A particle in a polyiamond of 40 triangles

·· ·· ▲A ·· ·· ·· ·· ·· ·· ··
·· ▲B ▼C ▲D ▼E ▲F ▼G ▲H ▼I ▲J
▲K ▼L ▲M ▼N ▲O ▼P ▲Q ▼R ▲S ▼T
▼U ▲V ▼W ▲X ▼Y ▲Z ▼a ▲b ▼c ▲d
▲e ▼f ▲g ▼h ▲i ▼j ▲k ▼l ▲m ▼n

These equilateral triangles of side 1 are joined along their common edges. Bound the lowest eigenvalue λ₁ of the continuum −∇² with hard walls. Which corners limit the accuracy?

Bounds are rounded outwards (lower ones down, upper ones up), and the tabulated levels μ are rounded down. Gaps come from the printed bounds.

The area is 10√3, so Faber–Krahn gives λ₁ ≥ 1.048. Along the three lattice directions, chord lengths ℓ are at most (5, 5, 4) in D, N, O, Y, Z, j and k; (5, 4, 4) in E, F, G, H, M, P, Q, R, S, W, X, a, b, c, h, i and l; (5, 5, 3) in C. Each chord costs at least π²/ℓ², |∇ψ|² is 2/3 of the three squared derivatives' sum, and no triangle, listed or not, has a smaller Σ1/ℓ² than the first, so λ₁ ≥ (2π²/3)(1/25 + 1/25 + 1/16) ≥ 0.9376.

Crouzeix–Raviart functions are linear on each triangle and match only at edge midpoints. Their lowest level μ obeys μu = 16u − 4s, where s sums u over the other edges of an edge's two triangles. By Collatz–Wielandt, the largest s/u for any positive u on the 51 inner edges bounds μ from below:

edge | u | s | s/u ≤
AC | 17 | 23 + 38 = 61 | 3.589
BC | 23 | 17 + 28 + 38 = 83 | 3.609
BL | 28 | 23 + 26 + 52 = 101 | 3.608
CD | 38 | 17 + 23 + 38 + 63 = 141 | 3.711
DE | 38 | 38 + 63 + 38 = 139 | 3.658
DN | 63 | 38 + 38 + 72 + 85 = 233 | 3.699
EF | 38 | 38 + 36 + 66 = 140 | 3.685
FG | 36 | 38 + 66 + 29 = 133 | 3.695
FP | 66 | 38 + 36 + 88 + 83 = 245 | 3.713
GH | 29 | 36 + 23 + 47 = 106 | 3.656
HI | 23 | 29 + 47 + 9 = 85 | 3.696
HR | 47 | 29 + 23 + 71 + 51 = 174 | 3.703
IJ | 9 | 23 + 10 = 33 | 3.667
JT | 10 | 9 + 28 = 37 | 3.700
KL | 26 | 28 + 15 + 52 = 95 | 3.654
KU | 15 | 26 + 27 = 53 | 3.534
LM | 52 | 28 + 26 + 72 + 67 = 193 | 3.712
MN | 72 | 63 + 52 + 67 + 85 = 267 | 3.709
MW | 67 | 52 + 72 + 53 + 71 = 248 | 3.702
NO | 85 | 63 + 72 + 88 + 93 = 316 | 3.718
OP | 88 | 66 + 85 + 93 + 83 = 327 | 3.716
OY | 93 | 85 + 88 + 84 + 88 = 345 | 3.710
PQ | 83 | 66 + 88 + 71 + 83 = 308 | 3.711
QR | 71 | 47 + 83 + 83 + 51 = 264 | 3.719
Qa | 83 | 83 + 71 + 83 + 71 = 308 | 3.711
RS | 51 | 47 + 71 + 28 + 43 = 189 | 3.706
ST | 28 | 10 + 51 + 43 = 104 | 3.715
Sc | 43 | 51 + 28 + 51 + 28 = 158 | 3.675
UV | 27 | 15 + 53 + 31 = 99 | 3.667
VW | 53 | 67 + 27 + 31 + 71 = 196 | 3.699
Vf | 31 | 27 + 53 + 14 + 21 = 115 | 3.710
WX | 71 | 67 + 53 + 84 + 60 = 264 | 3.719
XY | 84 | 93 + 71 + 60 + 88 = 312 | 3.715
Xh | 60 | 71 + 84 + 32 + 35 = 222 | 3.700
YZ | 88 | 93 + 84 + 83 + 66 = 326 | 3.705
Za | 83 | 83 + 88 + 66 + 71 = 308 | 3.711
Zj | 66 | 88 + 83 + 37 + 36 = 244 | 3.697
ab | 71 | 83 + 83 + 51 + 47 = 264 | 3.719
bc | 51 | 43 + 71 + 47 + 28 = 189 | 3.706
bl | 47 | 71 + 51 + 29 + 23 = 174 | 3.703
cd | 28 | 43 + 51 + 10 = 104 | 3.715
dn | 10 | 28 + 9 = 37 | 3.700
ef | 14 | 31 + 21 = 52 | 3.715
fg | 21 | 31 + 14 + 32 = 77 | 3.667
gh | 32 | 60 + 21 + 35 = 116 | 3.625
hi | 35 | 60 + 32 + 37 = 129 | 3.686
ij | 37 | 66 + 35 + 36 = 137 | 3.703
jk | 36 | 66 + 37 + 29 = 132 | 3.667
kl | 29 | 47 + 36 + 23 = 106 | 3.656
lm | 23 | 47 + 29 + 9 = 85 | 3.696
mn | 9 | 10 + 23 = 33 | 3.667

So μ ≥ 16 − 4×264/71 = 80/71, from QR, WX and ab. Liu's bound 1/λ₁ ≤ 1/μ + (0.1893h)² allows for what such functions miss on triangles of side h. With h = 1 it gives λ₁ ≥ 1.083. From above, take a continuous piecewise linear ψ with these values on the lattice with h = 1/2, where dots lie on the wall:

             ·
           ·   ·
         ·   2   ·   ·   ·   ·   ·   ·   ·
       ·   4   6   7   7   7   6   4   2   ·
     ·   5   9  12  13  13  12   9   6   2   ·
   ·   5  10  14  17  18  17  14  10   5   ·
 ·   3   8  13  17  19  19  17  13   8   ·
   ·   5  10  14  17  18  17  14  10   5   ·
     ·   5   9  12  13  13  12   9   6   2   ·
   ·   2   4   6   7   7   7   6   4   2   ·
 ·   ·   ·   ·   ·   ·   ·   ·   ·   ·   ·

With Σψ² = 7087 and Σψψ′ = 19627 over neighbouring pairs, λ₁ ≤ 32(21261 − 19627)/(21261 + 19627) ≤ 1.279. On finer meshes, the same two methods give:

h | edges | μ | lower | upper | gap/upper | time
1/2 | 222 | 1.220 | 1.206 | 1.273 | 5.3% | 10 ms
1/4 | 924 | 1.232 | 1.228 | 1.248 | 1.6% | 20 ms
1/8 | 3768 | 1.2359 | 1.2350 | 1.2406 | 0.45% | 50 ms
1/16 | 15216 | 1.23714 | 1.2369 | 1.2386 | 0.14% | 0.7 s (also bounding λ₂ to λ₅)

The finest mesh also proves λ₂ ≥ ρ = 2.49. For a normalized trial state u of energy Λ < ρ and a field σ with div σ = −Λu, let η² = ∫|σ − ∇u|². Lehmann–Goerisch gives 1/λ₁ ≤ 1/Λ + ρη²/(Λ²(ρ − Λ)).

degree | triangles | η² | lower | upper Λ | gap/upper | time
2 | 160 | 0.0021 | 1.2351 | 1.23935 | 0.34% | 10 ms
4 | 160 | 0.000354 | 1.23727 | 1.23798 | 0.057% | 20 ms
2 | 228, graded | 0.000404 | 1.23732 | 1.23813 | 0.065% | 10 ms
4 | 296, graded | 1.92×10⁻⁶ | 1.2377423 | 1.237746212 | 0.00032% | 30 ms

At a corner of angle θ, ψ grows as r to the power 180°/θ. With degree 4 and no grading, the small triangles that touch singular corners hold these shares of η²:

corner shared by | angle | exponent | share
STcd | 240° | 3/4 | 43.6%
ACDE | 240° | 3/4 | 34.1%
UVef | 240° | 3/4 | 21.6%
KU | 120° | 3/2 | 0.2%
dn | 120° | 3/2 | 0.1%
JT | 120° | 3/2 | 0.1%
mn | 120° | 3/2 | 0.1%
IJ | 120° | 3/2 | 0.1%

The rest of the mesh holds 0.1%.